Casimir inequalities for the spin-(½, 3/2, 3/2) Heisenberg diamond chain

Each cell n ∈ ℤ has spins aₙ, bₙ and cₙ of lengths ½, 3/2 and 3/2 (ħ = 1), and

H = Σₙ [aₙ·bₙ + aₙ·cₙ + bₙ·aₙ₊₁ + cₙ·aₙ₊₁ − bₙ·cₙ].

Bound the ground-state energy per cell, e, in exact rationals by adding angular momenta.

Bounds and percentage ranges are rounded outwards (lower ends down, upper ends up), but a fraction's decimal after ≈ is rounded to the nearest. The gap and percentages come from the printed bounds.

Averaged over n, let x = ⟨aₙ·bₙ + aₙ·cₙ + bₙ·aₙ₊₁ + cₙ·aₙ₊₁⟩/4 and y = ⟨bₙ·cₙ⟩, so that e = 4x − y. A block here is two groups of spins, with one coupling inside each and one between them. The pairs in a group of total length A add up to [A(A + 1) − Σs(s + 1)]/2, and groups of lengths A ≥ B have a scalar product in [−B(A + 1), AB]. A block's lowest level, averaged over its images under the lattice's symmetries, is a linear inequality on the means, and a linear program combines these.

Single bonds give x ≥ −5/4 and y ≤ 9/4, so e ≥ −5 − 9/4 = −29/4 = −7.25.

Blocks of three spins:
- a₁·(b₁ + c₁) ≥ −½×(3 + 1), so x ≥ −1 (the last optimum had −5/4).
Then e = 4x − y ≥ −4 − 9/4 = −25/4 = −6.25. An optimal point is x = −1, y = 9/4.

Blocks of four spins:
- a₂·(b₁ + c₁ + b₂) ≥ −½×(9/2 + 1), so x ≥ −11/12 (was −1).
Then e = 4x − y ≥ −11/3 − 9/4 = −71/12 ≈ −5.9167. An optimal point is x = −11/12, y = 9/4.

Blocks of five spins:
- a₂·(b₁ + c₁ + b₂ + c₂) ≥ −½×(6 + 1), so x ≥ −7/8 (was −11/12).
Then e = 4x − y ≥ −7/2 − 9/4 = −23/4 = −5.75. An optimal point is x = −7/8, y = 9/4. Such blocks of six gain nothing in x and y alone.

All two-group blocks of up to six among seven consecutive spins (ordered a₁, b₁, c₁, a₂, …), with 9 unknowns, stay at −23/4.

From above, take products of blocks in which two groups at full length are coupled to their least total spin. The projection theorem gives the moments, and a bond between blocks has their product. Periods of 1, 2 and 3 cells were searched.
- Single spins, repeated every cell: point a₁ up and b₁, c₁ down. Then x = −3/4 and y = 9/4, so e ≤ −21/4 = −5.25.
- Pairs: nothing lower was found.
- Up to five spins, repeated every two cells: couple b₁ + c₁ + b₂ + c₂ (spin 6) with a₂ to total spin 11/2, pointing down, so that, for example, ⟨b₁·a₂⟩ = −7/8, ⟨bᶻ₁⟩ = −77/52 and ⟨aᶻ₂⟩ = 11/26; point a₁ up. Then x = (−4×77/104 − 4×7/8)/8 = −21/26 and y = 9/4, so e ≤ −285/52 ≈ −5.4808.

Numerically, locally translation-invariant density matrices on 7 spins certify e ≥ −5.7418 (1 s for the best cluster tried), and a matrix-product state of bond dimension 16 certifies e ≤ −5.7318 (1 s). The gap between the rational bounds −23/4 and −285/52 is 0.269, about 4.7% of |e| ≈ 5.7318. By the numerical bounds, the rational lower bound's own error is 3 to 7% of that gap.

The matrix-product state has x = −0.87047 and y = 2.25000 (uncertified). Its excess over −23/4, which includes its own error, is the sum of each inequality's slack times its multiplier:

inequality | slack | multiplier | product
x ≥ −7/8 | 0.00453 | 4 | 0.0181
y ≤ 9/4 | 0.00000 | 1 | 0.0000

These products, from the rounded means, add up to 0.0181.